Bazley's bounds for two particles on a sphere, with inverse-quartic repulsion

Two spin-½ fermions on the surface of a sphere in ℝ³ have H = −½(∇₁² + ∇₂²) + V, with V = 20/r⁴ along the chord r, for unit radius. E is the lowest level of symmetry ³P°, whose states are functions of r times z₁ − z₂.

Bounds are rounded outwards (lower ones down, upper ones up). Gaps come from the printed numbers.

Write the state as f(r) times the free state with orbital momenta 0 and 1. On f, H = 1 + K + V, and means ⟨…⟩ have the weight r³ on [0, 2]. Here Krᵏ = ¼k(k + 4) rᵏ − k(k + 2) rᵏ⁻², so Kr² = −8 + 3r². ⟨Krᵏ⟩ = 0 gives ⟨r²⟩ = 8/3, ⟨r⁴⟩ = 8, ⟨r⁶⟩ = 128/5 and ⟨r⁸⟩ = 256/3.

K has eigenfunctions f₀ = 1 and f₁ = 1 − (3/8)r², at 0 and 3, and ⟨f₁²⟩ = ⟨1 − (3/4)r² + (9/64)r⁴⟩ = 1 − 2 + 9/8 = 1/8. If P projects on the first n, Schwarz's inequality gives Bazley's V ≥ P(PV⁻¹P)⁻¹P. K plus this smaller operator is an n × n matrix with all other levels untouched, so its levels are lower bounds. V⁻¹ = r⁴/20 needs
⟨f₀|r⁴|f₀⟩ = ⟨r⁴⟩ = 8
⟨f₀|r⁴|f₁⟩ = ⟨r⁴ − (3/8)r⁶⟩ = 8 − 48/5 = −8/5
⟨f₁|r⁴|f₁⟩ = ⟨r⁴ − (3/4)r⁶ + (9/64)r⁸⟩ = 8 − 96/5 + 12 = 4/5.
Normalized, V⁻¹ ≈ [[0.4000, −0.2263], [−0.2263, 0.3200]], which is inverted before rounding.
n = 1 gives the level 20/8 ≈ 2.500 < 3, so E − 1 ≥ 2.500.
For n = 2, inverting and adding K gives [[4.1667, 2.9463], [2.9463, 8.2083]], with lowest eigenvalue 6.1875 − √(2.0208² + 2.9463²) ≈ 2.615 < 8, so E − 1 ≥ 2.614.

Against the weight's r³, ⟨r⁻⁴⟩ diverges, so first-order theory gives no upper bound. Here are the bounds on E − 1, with gaps relative to V's shift of this level, about 2.63.
n | lower | below the final upper bound
1 | 2.500 | 5.0%
2 | 2.614 | 0.66%
4 | 2.6301 | 0.047%
8 | 2.6313362 | 0.00027%
16 | 2.631343224 | 9.9×10⁻⁷%
32 | 2.631343232 | 6.8×10⁻⁷%
Inner projections and Rayleigh–Ritz on 12 powers of r, odd ones included and the trial ones starting at r (70 ms), give 2.631343224 ≤ E − 1 ≤ 2.631343250. Altogether 3.631343232 ≤ E ≤ 3.631343250.